Ground-state positivity for the transverse-field Ising model on a tree of five sites

Each site has a spin ½ with Pauli matrices X, Y, Z, and a string is a product of these. Without a trial state, bound ⟨O⟩ from below in every ground state, for
  (a) H = Z₁Z₂ + Z₂Z₃ + 2Z₂Z₄ + 4Z₄Z₅ − 2X₁ − X₂ − 2X₃ − 5X₄ − 2X₅
    O = −Z₂Z₃
  (b) H = 2Z₁Z₂ + 2Z₂Z₃ − 2Z₂Z₄ + 2Z₄Z₅ − 5X₁ − 5X₂ − 5X₃ − 5X₄ − 4X₅
    O = X₄
  (c) H = Z₁Z₂ + Z₂Z₃ + 3Z₂Z₄ + Z₄Z₅ − 3X₁ − 3X₂ − 3X₃ − 3X₄ − X₅
    O = X₄
  (d) H = 2Z₁Z₂ + 2Z₂Z₃ + 3Z₂Z₄ + 2Z₄Z₅ − X₁ − 4X₂ − X₃ − 2X₄ − 4X₅
    O = X₅

Lower bounds are rounded down. Percentages come from the rounded numbers as printed.

(a) No operator A can lower a ground state's energy E₀, so ⟨A†[H, A]⟩ = ⟨A†(H − E₀)A⟩ ≥ 0. Write Re for the Hermitian part. Squares have nonnegative means in any state. A commutator with H has mean 0 in any eigenstate. Take
  A₁ = 3X₃ − iZ₂Y₃
    [H, A₁] = 6iZ₂Y₃ − 2X₃ + 2Y₂Y₃ − 4Z₂Z₃
    Re(A₁†[H, A₁]) = −12 − 20Z₂Z₃ + 2X₂ + 4X₃
  A₂ = 4Z₂Z₃ + X₂ − iY₂Z₃ − 3iZ₂Y₃
    A₂†A₂ = 27 − 8X₂ − 24X₃ + 2Z₂Z₃ − 6Y₂Y₃ + 6X₂X₃
  i[H, Z₂Y₃]/2 = X₃ − Y₂Y₃ + 2Z₂Z₃, whose mean is 0
Let W = 15Re(A₁†[H, A₁]) + 2A₂†A₂ − 12(i[H, Z₂Y₃]/2), and compare it with O term by term:
operator | coefficient in W | in 320·O
Z₂Z₃ | 15·(−20) + 2·2 − 12·2 = −320 | −320
X₂ | 15·2 + 2·(−8) = 14 | 0
X₃ | 15·4 + 2·(−24) − 12 = 0 | 0
Y₂Y₃ | 2·(−6) − 12·(−1) = 0 | 0
X₂X₃ | 2·6 = 12 | 0
1 | 15·(−12) + 2·27 = −126 | 0
So 320·O = W + 126 − 14X₂ − 12X₂X₃. As ⟨W⟩ ≥ 0 and no string's mean exceeds 1 in size, ⟨O⟩ ≥ (126 − 14 − 12)/320 = 5/16 = 0.3125.

Numerically (uncertified) the mean is 0.342, of which the bound proves 91%.

(b) Take
  A₁ = 6Y₄ + 8iZ₄ + iZ₂X₄ − iX₄Z₅
    [H, A₁] = 24iZ₂X₄ − 72Y₄ − 8Z₂Y₄Z₅ − 24iX₄Z₅ − 10Y₂X₄ − 60iZ₄ + 8X₄Y₅
    Re(A₁†[H, A₁]) = −864 + 80Z₂Z₄ − 96Z₂Z₅ − 80Z₄Z₅ + 10X₂ + 936X₄ + 8X₅ + 64Z₂X₄Z₅ − 80Y₂Y₄ + 64Y₄Y₅
  i[H, Z₂Y₄]/2 = −2X₄ + 2Z₂X₄Z₅ − 5Y₂Y₄ + 5Z₂Z₄, whose mean is 0
  i[H, Y₄Z₅]/2 = −2Z₂X₄Z₅ + 2X₄ + 5Z₄Z₅ − 4Y₄Y₅, whose mean is 0
Let W = Re(A₁†[H, A₁]) − 16(i[H, Z₂Y₄]/2) + 16(i[H, Y₄Z₅]/2):
operator | in W | in 1000·O
X₄ | 936 − 16·(−2) + 16·2 = 1000 | 1000
Z₂Z₄ | 80 − 16·5 = 0 | 0
Z₂Z₅ | −96 | 0
Z₄Z₅ | −80 + 16·5 = 0 | 0
X₂ | 10 | 0
X₅ | 8 | 0
Z₂X₄Z₅ | 64 − 16·2 + 16·(−2) = 0 | 0
Y₂Y₄ | −80 − 16·(−5) = 0 | 0
Y₄Y₅ | 64 + 16·(−4) = 0 | 0
1 | −864 | 0
So 1000·O = W + 864 + 96Z₂Z₅ − 10X₂ − 8X₅. Thus ⟨O⟩ ≥ (864 − 96 − 10 − 8)/1000 = 3/4 = 0.75.

Numerically the mean is 0.954, of which the bound proves 79%.

(c) Take
  A₁ = 9Z₄ − 5iY₄
    [H, A₁] = −30Z₂X₄ − 10X₄Z₅ + 54iY₄ − 30Z₄
    Re(A₁†[H, A₁]) = −540 − 150Z₂Z₄ − 50Z₄Z₅ + 636X₄
  A₂ = 5Y₄ + 3iZ₄ + 3iZ₂X₄ + iX₄Z₅
    A₂†A₂ = 44 − 30X₄ + 30Z₂Z₄ + 10Z₄Z₅ + 6Z₂Z₅
Let W = Re(A₁†[H, A₁]) + 5A₂†A₂:
operator | in W | in 486·O
X₄ | 636 + 5·(−30) = 486 | 486
Z₂Z₄ | −150 + 5·30 = 0 | 0
Z₄Z₅ | −50 + 5·10 = 0 | 0
Z₂Z₅ | 5·6 = 30 | 0
1 | −540 + 5·44 = −320 | 0
So 486·O = W + 320 − 30Z₂Z₅. Thus ⟨O⟩ ≥ (320 − 30)/486 = 145/243 ≥ 0.5967.

Numerically the mean is 0.852, of which the bound proves 70%.

(d) Take
  A₁ = 5Y₅ + 6iZ₅ − iZ₄X₅
    [H, A₁] = −20iZ₄X₅ − 44Y₅ + 4Y₄X₅ − 40iZ₅
    Re(A₁†[H, A₁]) = −440 − 56Z₄Z₅ + 4X₄ + 464X₅ + 24Y₄Y₅
  i[H, Z₄Y₅]/2 = 2X₅ − 2Y₄Y₅ + 4Z₄Z₅, whose mean is 0
Let W = Re(A₁†[H, A₁]) + 14(i[H, Z₄Y₅]/2):
operator | in W | in 492·O
X₅ | 464 + 14·2 = 492 | 492
Z₄Z₅ | −56 + 14·4 = 0 | 0
X₄ | 4 | 0
Y₄Y₅ | 24 + 14·(−2) = −4 | 0
1 | −440 | 0
So 492·O = W + 440 − 4X₄ + 4Y₄Y₅. Thus ⟨O⟩ ≥ (440 − 4 − 4)/492 = 36/41 ≥ 0.8780.

Numerically the mean is 0.933, of which the bound proves 94%.